Magnetization steps of spins 1 on a polyhedron of 3 triangles, 3 quadrilaterals, 3 pentagons and 1 hexagon

All 13 sites have spin s = 1. H = Σ J Sᵢ·Sⱼ over 21 bonds:
J = 1 on the path 1–2–…–13, 1–4, 1–5, 2–8, 3–13, 5–7, 5–11, 5–12, 6–9, 10–13
Bound the lowest energy E(S) of each total spin. With M the total Sᶻ, which M are provably the ground state's in H − hM?

Bounds on E(S) are rounded outwards (lower ones down, upper ones up), and the largest ε is rounded up. Gaps, steps and percentages come from the printed numbers.

The polarized state has E(13) = 21×1 = 21. A magnon Σ uᵢS⁻ᵢ lowers this by ε if εuᵢ = Σⱼ J sⱼ(uᵢ − uⱼ). Here Σⱼ J sⱼ is 3 on {1,2,3,4,6…13} and 6 on {5}, which leads to ε(ε² − 9ε + 13)(ε² − 9ε + 19)(ε⁴ − 12ε³ + 50ε² − 84ε + 46)² = 0. The largest ε is the top root of ε² − 9ε + 13, just under 7.1926. With each spin split into 2s spins 1/2, magnons are bosons whose hard cores and SᶻSᶻ repulsion (J > 0) only raise the energy, so E(13 − k) ≥ 21 − 7.1926k, and ε is the saturation field.

For S = 11, split H − 6M into solvable pieces, whose minima add up to a lower bound. S(A) sums the spins on the sites A, and a ⊗ b → c gives the sizes of two spins and of their sum. M′ is a piece's own M:
  0.5 S₁·S₂ − M′ is least at 1 ⊗ 1 → 1: 0.5×(−1) − 1×1 = −1.5; likewise S₃·S₄, S₆·S₉, S₇·S₈, S₁₀·S₁₁ and S₁₂·S₁₃
  0.5 S₂·S₃ − M′ is least at 1 ⊗ 1 → 1: 0.5×(−1) − 1×1 = −1.5; likewise S₈·S₉ and S₁₀·S₁₃
  S₂·S₈ − 2M′ is least at 1 ⊗ 1 → 1: −1 − 2×1 = −3; likewise S₃·S₁₃ and S₉·S₁₀
  0.25 S₅·S(1,4,6,11) − M′ is least at 1 ⊗ 4 → 3: 0.25×(−5) − 1×3 = −4.25; likewise S₅·S(1,7,11,12) and S₅·S(4,6,7,12)
  0.25 S(1,4,5)² − M′ is least at spin 1: 0.25×2 − 1×1 = −0.5; likewise S(5,6,7)² and S(5,11,12)²
  0.5 S(1,3)·S(2,4) − 2M′ is least at 2 ⊗ 2 → 3: 0.5×0 − 2×3 = −6; likewise S(6,8)·S(7,9) and S(10,12)·S(11,13)
Bonds in several pieces get their full J: 2×0.5 = 1 on 1–2, 1–4, 2–3; 0.5 + 2×0.25 = 1 on 1–5 (and bonds equivalent by symmetry). The pieces' fields total 2 + 4×1 = 6 on 1, 4, 6, 7, 11, 12; 2×2 + 2×1 = 6 on 2, 3, 8, 9, 10, 13; 6×1 = 6 on 5. Subtract the squares' s(s+1) terms, 4.5. The sum is −6×1.5 − 3×1.5 − 3×3 − 3×4.25 − 3×0.5 − 3×6 − 4.5 = −59.25, so at M = S, E(S) ≥ −59.25 + 6S.

A moment bound minimizes ⟨H⟩ requiring only ⟨O†O⟩ ≥ 0 for spin polynomials O of a given degree, and that S² acts as S(S+1) in the moments used. From degree 2 it also uses two facts about a sector's lowest state: ⟨[H, Sᵢ·Sⱼ×Sₖ]⟩ = 0, and ⟨[O, [H, O]]⟩ ≥ 0 for O = Σ c Sᵢ·Sⱼ. At S = 11 the sizes are 16 (<0.1 s) and 558 (1 s) moments. Certified bounds on E(S), with the pieces retuned for each S:
S | multiplets | magnons ≥ | pieces ≥ | degree 1 ≥ | degree 2 ≥ | trial ≤
12 | 12 | 13.807 | 13.090 | −2.063 | 13.791 | 13.808
11 | 78 | 6.614 | 6.750 | −7.377 | 7.654 | 7.753
10 | 351 | −0.578 | 0.750 | −12.110 | 2.191 | 2.498
9 | 1209 | −7.771 | −5.250 | −16.285 | −2.666 | −2.288
8 | 3354 | −14.963 | −11.050 | −19.923 | −6.910 | −6.459
7 | 7722 | −22.156 | −15.167 | −23.048 | −10.562 | −10.060
6 | 15,015 | −29.349 | −19.000 | −25.682 | −13.647 | −13.097
5 | 24,882 | −36.541 | −21.667 | −27.844 | −16.191 | −15.599
4 | 35,178 | −43.734 | −23.417 | −29.553 | −18.228 | −17.615
3 | 42,042 | −50.926 | −25.167 | −30.822 | −19.795 | −19.186
2 | 41,262 | −58.119 | −26.143 | −31.661 | −20.912 | −20.325
1 | 30,537 | −65.312 | −27.000 | −32.077 | −21.585 | −21.046
0 | 11,298 | −72.504 | −27.000 | −31.938 | −21.811 | −21.386

Relative to the spectrum's width, about 21 + 21.386 = 42.386, the worst gaps to the trial energies are 121% for magnons (at S = 0), 14% for pieces (at S = 5), 37% for degree 1 (at S = 12) and 1.4% for degree 2 (at S = 4).

M = S is lowest wherever its trial energy − hS is below the lower bound − hS′ of every other spin S′. That proves these steps below saturation:
  M = 11 between h = 7.753 − 2.191 = 5.562 and 13.807 − 7.753 = 6.054
  M = 12 between h = 13.808 − 7.654 = 6.154 and 21 − 13.808 = 7.192
The widest of these, at 12/13 of the full M, spans 14% of the saturation field. The table leaves M = 0, 1, 2, 3, 4, 5, 6, 7, 8, 9 and 10 undecided.